Stark shift of trifluoronitrosomethane at 30 kV/cm

Treat trifluoronitrosomethane (SMILES O=NC(F)(F)F) as a rigid rotor with principal axes a, b and c, ignoring nuclear spin. Its calculated dipole (B3LYP/def2-SVPD) is 0.28 D along the a axis and 0.07 D along the b axis. With no angular momentum about the field, a state is a function of the field's direction n = (x, y, z) in the frame (a, b, c). In GHz, with its rounded rotational constants, a coupling of 0.5034 per D·kV/cm and L = −i n×∇ on the unit sphere,

H = 5.546 L_x² + 3.201 L_y² + 3.173 L_z² − 4.23x − 1.06y.

Bound its lowest eigenvalue E, and how well 30 kV/cm orients the dipole. All claims are about this model, not about experiment.

Bounds, including derived ones and any figure marked "at least", are rounded outwards (lower ones down, upper ones up), and the field term's minimum is rounded down. Gaps and percentages come from the printed bounds.

The field term alone gives E ≥ −4.36080. To use the kinetic energy, take Barta's bound E ≥ min Hψ/ψ with ψ = exp(k·n). The linear part of this local energy is (6.374k_x − 4.23)x + (8.719k_y − 1.06)y, when k_z = 0, and the rest is −5.546(n×k)_x² − 3.201(n×k)_y² − 3.173(n×k)_z². Cancelling the linear part, with k ≈ (0.664, 0.122, 0), proves E ≥ −1.492. The better choice k = (0.53, 0.103, 0) has

Hψ/ψ ≈ −0.8518x − 0.1619y − 0.0337x² + 0.3464xy − 0.8913y² − 0.958z².

Add 0.958(x² + y² + z² − 1), which is zero, and complete the squares:

0.9243(x + 0.1874y − 0.4608)² + 0.03425(y − 0.03396)² + 1.586×10⁻⁶ z² − 1.1543.

Done in exact fractions, this gives E ≥ −1.155.

From above, k = (0.6, 0.11, 0) has |⟨n⟩| = coth 2|k| − 1/(2|k|) = 0.371294, with |k| = 0.610000, and energy (0.371294/0.610000)(3.187·0.6² + 4.3595·0.11² − 4.23·0.6 − 1.06·0.11). Hence E ≤ −0.8853.

For a convergent ladder, keep the spherical harmonics up to J, and within the rest replace the field term by its minimum, about −4.36080. That lowers H and leaves only shell J + 1 coupled; higher shells lie above 3.173(J + 2)(J + 3) − 4.36080. At J = 0 the coupled levels solve E = −4.23²/[3(2.013 − E)] − 1.06²/[3(4.358 − E)], the rest of shell 1 lies at 4.386, and the bound is the least of all these.

J | lower | Ritz (upper) | gap/|E| | time
0 | −1.7 | 0 | 191% | 5 ms
1 | −0.898 | −0.863 | 3.9% | 6 ms
2 | −0.89047 | −0.89027 | 0.022% | 6 ms
3 | −0.89044331 | −0.89044296 | 3.9×10⁻⁵% | 6 ms
4 | −0.89044329 | −0.89044328 | 1.1×10⁻⁶% | 7 ms

So the exponentials miss E by 30% from below and 0.58% from above, and the ladder passes them at J = 1 and J = 2. Second-order perturbation theory, −(4.23²/6.374 + 1.06²/8.719)/3 = −0.9787, is too low by at least 0.088. Harmonic libration about the field, with quanta 5.261 and 5.397, gives half their sum less 4.36080, or 0.9682, too high by at least 1.8. Taken alone, the dipole along a gives [−0.85360, −0.85359] and the dipole along b gives [−0.042804, −0.042803]; their sum is too low by at least 0.0059.

E is concave in the field, and its slope against the relative field is −√(4.23² + 1.06²)⟨cos⟩, for the angle between dipole and field. At 29.7 and 30.3 kV/cm it is at least −0.87414 and −0.90687, against at most −0.89044 midway. So (−0.87414 + 0.89044)/0.01 ≤ √(4.23² + 1.06²)⟨cos⟩ ≤ (−0.89044 + 0.90687)/0.01, and for trifluoronitrosomethane ⟨cos⟩ lies in [0.3737, 0.3768]. The last Ritz state has ⟨n⟩ = (0.369, 0.069, 0), uncertified, for a dipole along (0.97, 0.243, 0). The next eigenvalue of this H, 6.374 above E without a field, lies in [6.815716, 6.815717] by the last row's matrices, which is 7.70615 to 7.70617 above it.

Gaps and ratios use the printed bounds unless stated. Intermediate decimals and uncertified values are each rounded from full precision, but the libration estimate uses the printed ones. The comparisons with E use the table's best bounds, which are tighter than the worked exponentials'.